Torsional levels of vinyl azide

Let φ be the N–N–C–C dihedral angle of vinyl azide (SMILES C=CN=[N+]=[N-]). In cm⁻¹, on 2π-periodic functions,

H = −(d/dφ)F(d/dφ) + V, F = 2.63 + 1.09 cos φ + 0.54 cos 2φ + 0.18 cos 3φ,
V = 1012 − 12 cos φ − 881 cos 2φ − 119 cos 3φ.

V was fitted to MP2/def2-TZVPP energies along a relaxed scan (rms error 3 cm⁻¹), and F to the inverse reduced moment of inertia; the rounded numbers define H. Let E₀ < E₁ < … be the levels whose states are even in φ. Bound the ground level E₀ and the spacings above it, and find what they prove about the shape of vinyl azide. All claims are about this model, not about experiment.

Bounds, including derived ones, the tabulated min U and any figure marked "at least", are rounded outwards (lower ones down, upper ones up). Percentages come from the printed numbers.

Between 0° and 180°, V peaks at 85° (1909.5). The well at 0° has V = 0.00 and V″ = 4607.0, so its harmonic quantum is √(2·4.4400·4607.0) = 202.26 and its harmonic ground level 101.13. The well at 180° has V = 262.00 and V″ = 2441.0, so its harmonic quantum is √(2·1.9000·2441.0) = 96.31 and its harmonic ground level 310.16.

For any S(φ), Barta's inequality with exp S gives E₀ ≥ min U, where U = V − (FS′)′ − FS′². A cosine series S makes U a polynomial in cos φ, whose minimum is checked by Sturm's theorem.

S = 21.95 cos φ gives U ≈ 443.473 − 69.808 cos φ − 357.542 cos 2φ − 13.292 cos 3φ + 72.945 cos 4φ + 21.681 cos 5φ, with the minima 96.975 at 8° and 220 at 180°.

S = 25.72 cos φ − 0.93 cos 2φ gives a U with the minima 97.333 at 9° and 98.371 at 138°.

S = 27.29418 cos φ − 0.56876 cos 2φ − 0.32911 cos 3φ gives a U with the minima 97.9337 at 0°, 97.9341 at 15° and 97.9353 at 122°.

cosines in S | best min U found | distance to the upper bound 97.947908, relative to the zero-point energy 97.9 | time
1 | 96.97 | 1.0% | 90 ms
2 | 97.33 | 0.63% | 100 ms
3 | 97.933 | 0.015% | 200 ms
4 | 97.94776 | 0.00015% | 600 ms

Excited levels need another argument. Keep cos mφ for m ≤ M. Within the omitted waves H ≥ 1.9m², and only the first 3 of them couple back, so a finite matrix bounds every level from below. That floor passes E₁ only from m ≈ √(310.1/1.9) = 12.8. The upper ends are Ritz values, and the results after this table use M = 30. Rows that would repeat the one above are left out.

M | E₀ | E₁ | time
6 | [−131, 127] | [−56, 332] | 6 ms
12 | [95.6, 98.2] | [149, 311] | 9 ms
18 | [97.94782, 97.94794] | [310.1155, 310.1174] | 10 ms
24 | [97.947907, 97.947908] | [310.116984, 310.116985] | 20 ms

In this table Barta's bound with 4 cosines is passed at M = 18. The lowest harmonic level, 101.13, is too high by at least 3.1.

With E₁ in [310.116984, 310.116985], the spacing E₁ − E₀ is 212.16 to 212.17. The same truncation works in the other sector, where the bounds are subtracted before rounding. Among sin mφ, the lowest level is 194.22 to 194.23 above E₀. E₀ is about 1811.6 below the lowest peak, at 85°.

Which levels belong to the well at 180°? A Ritz vector's residual, over the certified distance to the neighbouring levels, bounds the error in any probability (Davis–Kahan), here by 3×10⁻⁷. The weights from 85° to 180°, with its symmetric images, are:

level | energy | weight
E₀ | [97.947907, 97.947908] | ≤ 0.001
E₁ | [310.116984, 310.116985] | ≥ 0.999

So E₁ is the first of these levels to lie mostly in that range, and it is below the well's rim, 1909.5. That conformer of vinyl azide is 212.16 to 212.17 cm⁻¹ above the ground level. Against the well at 0°, the minima alone would say 262.00, and the harmonic levels 209.03.

Gaps and ratios use the printed bounds unless stated. Intermediate decimals and uncertified values are each rounded from full precision, but the harmonic levels and the differences between wells use the printed ones.